Critical couplings of the well e^(−r²) + 4e^(−4r²), from Birman–Schwinger traces

In the continuum in three dimensions, H = −∇² − g v(r) (ħ = 1, mass ½), with v(r) = e^(−r²) + 4e^(−4r²). Bound states with ℓ = 0 appear at couplings g₁ < g₂ < …. Bound the first two from the sums Tₙ = Σⱼ gⱼ⁻ⁿ, then repeat for ℓ = 1 and for ℓ = 2.

Bounds are rounded outwards (lower ones down, upper ones up). Percentages come from the printed numbers.

At zero energy the radial function is f, with f″ + 2f′/r = −g v f and f(0) = 1. It decays when the Jost function D(g) = f(∞) vanishes. Expanding f = Σ(−g)ⁿfₙ gives f₀ = 1 and fₙ₊₁(r) = ∫₀^r s v(s) [1 − s/r] fₙ(s) ds, and these nested integrals were enclosed with piecewise Taylor polynomials in 0.4 s. With D = Σ(−g)ⁿdₙ:

d₁ = ∫ r v dr = 1
d₂ ≈ 0.2370835, d₃ ≈ 0.02459161, d₄ ≈ 0.001422909, d₅ ≈ 0.00005241556

Decimals are shown rounded, and later steps use unrounded values. D is the determinant Π(1 − g/gⱼ) of a positive kernel, so T₁ = d₁, T₂ = d₁T₁ − 2d₂, and so on by Newton's identities:

T₂ ≈ 1.0000000 − 0.47416705 ≈ 0.52583295
T₃ ≈ 0.52583295 − 0.23708352 + 0.073774821 ≈ 0.36252425
T₄ ≈ 0.36252425 − 0.12466633 + 0.024591607 − 0.0056916348 ≈ 0.25675789
T₅ ≈ 0.18257961

Positivity means Tₙ^(−1/n) < g₁ < Tₙ₋₁/Tₙ. By Bonferroni's inequalities, the first zero of D cut off at order n is a lower bound for odd n and an upper one for even n. A validated node count gives 1.4051542 < g₁ < 1.4051543, and brackets give each printed bound's relative error, from the middle of that interval.

n | Tₙ^(−1/n) | Tₙ₋₁/Tₙ | zero at order n
1 | 1.00 (29%) | none | 1.00 (29%)
2 | 1.379 (1.9%) | 1.91 (36%) | 1.63 (16%)
3 | 1.4024 (0.20%) | 1.451 (3.3%) | 1.394 (0.79%)
4 | 1.40481 (0.024%) | 1.4120 (0.49%) | 1.40576 (0.043%)
5 | 1.405107 (0.0034%) | 1.4063 (0.082%) | 1.405132 (0.0016%)

Four traces also define a 2×2 Ritz problem, (T₁ − gT₂)(T₃ − gT₄) = (T₂ − gT₃)², or g² − 18.43144g + 23.97594 = 0. Its roots G₁ ≈ 1.408444 and G₂ ≈ 17.023 give g₁ ≤ 1.4085, 2.0 times closer than T₃/T₄, and g₂ ≤ 17.03. Taking G₂⁻⁴ ≈ 0.0000119 out of T₄ raises that trace's bound from 1.404814 to g₁ ≥ 1.404831, which removes 5.0% of its error. Taking G₁⁻² ≈ 0.50410 out of T₂ gives g₂ ≥ 6.78, which is 16% below the node count's g₂ ≈ 8.0261.

For ℓ = 1, the kernel is [1 − (s/r)³]/3:
d₁ = ∫ r v dr/3 = 1/3 ≈ 0.3333333
d₂ ≈ 0.04180868, d₃ ≈ 0.002783366, d₄ ≈ 0.0001150111
T₂ ≈ 0.11111111 − 0.08361735 ≈ 0.02749376
T₃ ≈ 0.009164586 − 0.013936226 + 0.008350097 ≈ 0.003578457
T₄ ≈ 0.0011928191 − 0.0011494776 + 0.0009277886 − 0.0004600443 ≈ 0.0005110858
Then g² − 57.75177g + 350.5644 = 0, so 6.651 ≤ g₁ ≤ 6.90 and, from T₂, 12.4 ≤ g₂ ≤ 50.9.

For ℓ = 2, the kernel is [1 − (s/r)⁵]/5:
d₁ = ∫ r v dr/5 = 1/5 = 0.2
d₂ ≈ 0.01685242, d₃ ≈ 0.0008137609, d₄ ≈ 0.00002575547
T₂ ≈ 0.040000000 − 0.033704845 ≈ 0.006295155
T₃ ≈ 0.00125903091 − 0.00337048454 + 0.00244128255 ≈ 0.0003298289
T₄ ≈ 0.00006596578 − 0.00010608861 + 0.00016275217 − 0.00010302187 ≈ 0.00001960747
Then g² − 125.9935g + 1798.353 = 0, so 15.02 ≤ g₁ ≤ 16.5 and, from T₃, 21.2 ≤ g₂ ≤ 109.6.

In these two cases node counts give g₁ ≈ 6.6945 and 15.352, and g₂ ≈ 16.956 and 29.265, so g₂/g₁ goes from 5.71 to 2.53 and 1.91. Bargmann's 1/T₁ now falls short of g₁ by 55% and 67%, and T₂^(−1/2) by 9.9% and 18%. These intervals don't order the second ℓ = 0 level and the first ℓ = 2 level, which the node count puts at g ≈ 8.0261 and 15.352.